Building a superpotential for a spiked oscillator in two dimensions, one function at a time

In the continuum in two dimensions, H = −∇² + V(r) (ħ = 1, mass ½), with V(r) = r² + 0.1/r^(5/2). Bound the lowest level E with m = 0 and with |m| = 2 by factorizing H. Errors are relative to the kinetic energy.

Bounds are rounded outwards (lower ones down, upper ones up). Errors come from the printed numbers, unless stated otherwise.

For m = 0 and any φ(r), let A = d/dr − 1/(2r) + φ. On reduced radial functions H = A†A + L, where L = V + φ′ + φ/r − φ², so E ≥ inf L (Barta), as A†A ≥ 0. If the solution of Au = 0 has a finite norm and energy, it gives the upper bound ⟨L⟩. Maximizing inf L is a convex problem. Of 34 candidate terms, each step adds the one that does best and can be rounded and proved in interval arithmetic, with near ties going to the shorter formula. A few of the others, picked by rank, are compared with it, using unrounded and uncertified optima. The tables give each step's bounds, L at a few radii, and the time to round and prove the lower bound. Errors are measured from the middle of the node count's interval.

1. Alone, r leaves an error of 73%. Using r/√(25 + r²) instead would make it about the same, and using r/(25 + r²) instead would make it 1.1 times as large. With φ = 0.9r, L = 0.1/r^(5/2) + 1.8 + 0.19r² ≥ 2.08, tightest at r ≈ 0.91.
2. Adding 1/r removes 81% of the error. That gain would be 96% as large with 1/r^(5/4), 39% with r e^(−5r) and 6.1% with √r. With φ = r − 0.4/r, L = 0.1/r^(5/2) − 0.16/r² + 2.8 ≥ 2.71, tightest at r ≈ 0.61. Here u = r^(0.9) exp(−0.5r²).
3. Adding 1/(0.2 + r) removes 91% of the error. That gain would be 99.6% as large with 1/r^(5/4), 61% with a constant and 34% with r e^(−0.25r²). With φ = 0.997r − 0.73/r + 0.333/(0.2 + r), L = 0.1/r^(5/2) − 0.5329/r² + 3.44962 + 0.005991r² + 0.81918/(r(0.2 + r)) − 0.664002r/(0.2 + r) − 0.443889/(0.2 + r)² ≥ 2.843, tightest at r ≈ 0.25 and 1.2.

A validated node count gives 2.85669 < E < 2.85670, with a kinetic energy near 1.07.
step | lower | error | upper | error | L(0.2) | L(0.63) | L(1.1) | L(1.6) | L(3) | time
1 | 2.08 | 73% | ∞ | – | 7.40 | 2.19 | 2.11 | 2.32 | 3.52 | 6 ms
2 | 2.71 | 14% | 3.11 | 24% | 4.39 | 2.71 | 2.75 | 2.77 | 2.79 | 20 ms
3 | 2.843 | 1.3% | 2.8630 | 0.59% | 2.851 | 2.845 | 2.844 | 2.845 | 2.870 | 70 ms

Refitting without one term multiplies the final unrounded error by 130 (r), 27 (1/r) and 11 (1/(0.2 + r)).

For |m| = 2, L = V + φ′ + 5φ/r − φ².

1. Alone, r leaves an error of 0.69%. Using r/√(25 + r²) instead would make it 6.2 times as large, and using r/(25 + r²) instead would make it 11 times as large. With φ = 0.995r, L = 0.1/r^(5/2) + 5.97 + 0.009975r² ≥ 6.025, tightest at r ≈ 1.8. Here u = r^(5/2) exp(−0.4975r²).
2. Adding 1/r^(5/4) removes 96% of the error. That gain would be 89% as large with e^(−r). With φ = 0.99984r − 0.0304/r^(5/4), L = 0.09907584/r^(5/2) − 0.114/r^(9/4) + 0.060790272/r^(1/4) + 5.99904 + 0.0003199744r² ≥ 6.04474, tightest at r ≈ 1.2. Here u = r^(5/2) exp(−0.1216/r^(1/4) − 0.49992r²).
3. Adding r/(0.25 + r²) removes 70% of the error. That gain would be 84% as large with 1/(0.5 + r). With φ = 0.9995r − 0.036/r^(5/4) + 0.0059r/(0.25 + r²), L = 0.098704/r^(5/2) − 0.135/r^(9/4) + 0.071964/r^(1/4) + 5.997 + 0.00099975r² + 0.0004248/(r^(1/4) (0.25 + r²)) + 0.0354/(0.25 + r²) − 0.0117941r²/(0.25 + r²) − 0.01183481r²/(0.25 + r²)² ≥ 6.04525, tightest at r ≈ 1.8.

A validated node count gives 6.04547305 < E < 6.04547306, with a kinetic energy near 2.97.
step | lower | error | upper | error | L(0.6) | L(1.2) | L(1.6) | L(2.2) | L(3) | time
1 | 6.025 | 0.69% | 6.04575 | 0.0093% | 6.332 | 6.048 | 6.026 | 6.032 | 6.066 | 8 ms
2 | 6.04474 | 0.025% | 6.0454752 | 0.000072% | 6.0637 | 6.04475 | 6.04491 | 6.04496 | 6.04484 | 40 ms
3 | 6.04525 | 0.0075% | 6.04547335 | 9.9×10⁻⁶% | 6.04742 | 6.04537 | 6.04529 | 6.04537 | 6.04675 | 70 ms

At step 3 the dual optimum (uncertified), the lowest-energy distribution that these terms can't rule out, puts probabilities 0.2237 and 0.7763 at r ≈ 0.8944 and 1.915. Its ⟨r⟩ ≈ 1.69 and ⟨V⟩ ≈ 3.07 compare with the true 1.67 and 3.07.

These factorizations alone put the excitation energy between 3.182 and 3.203.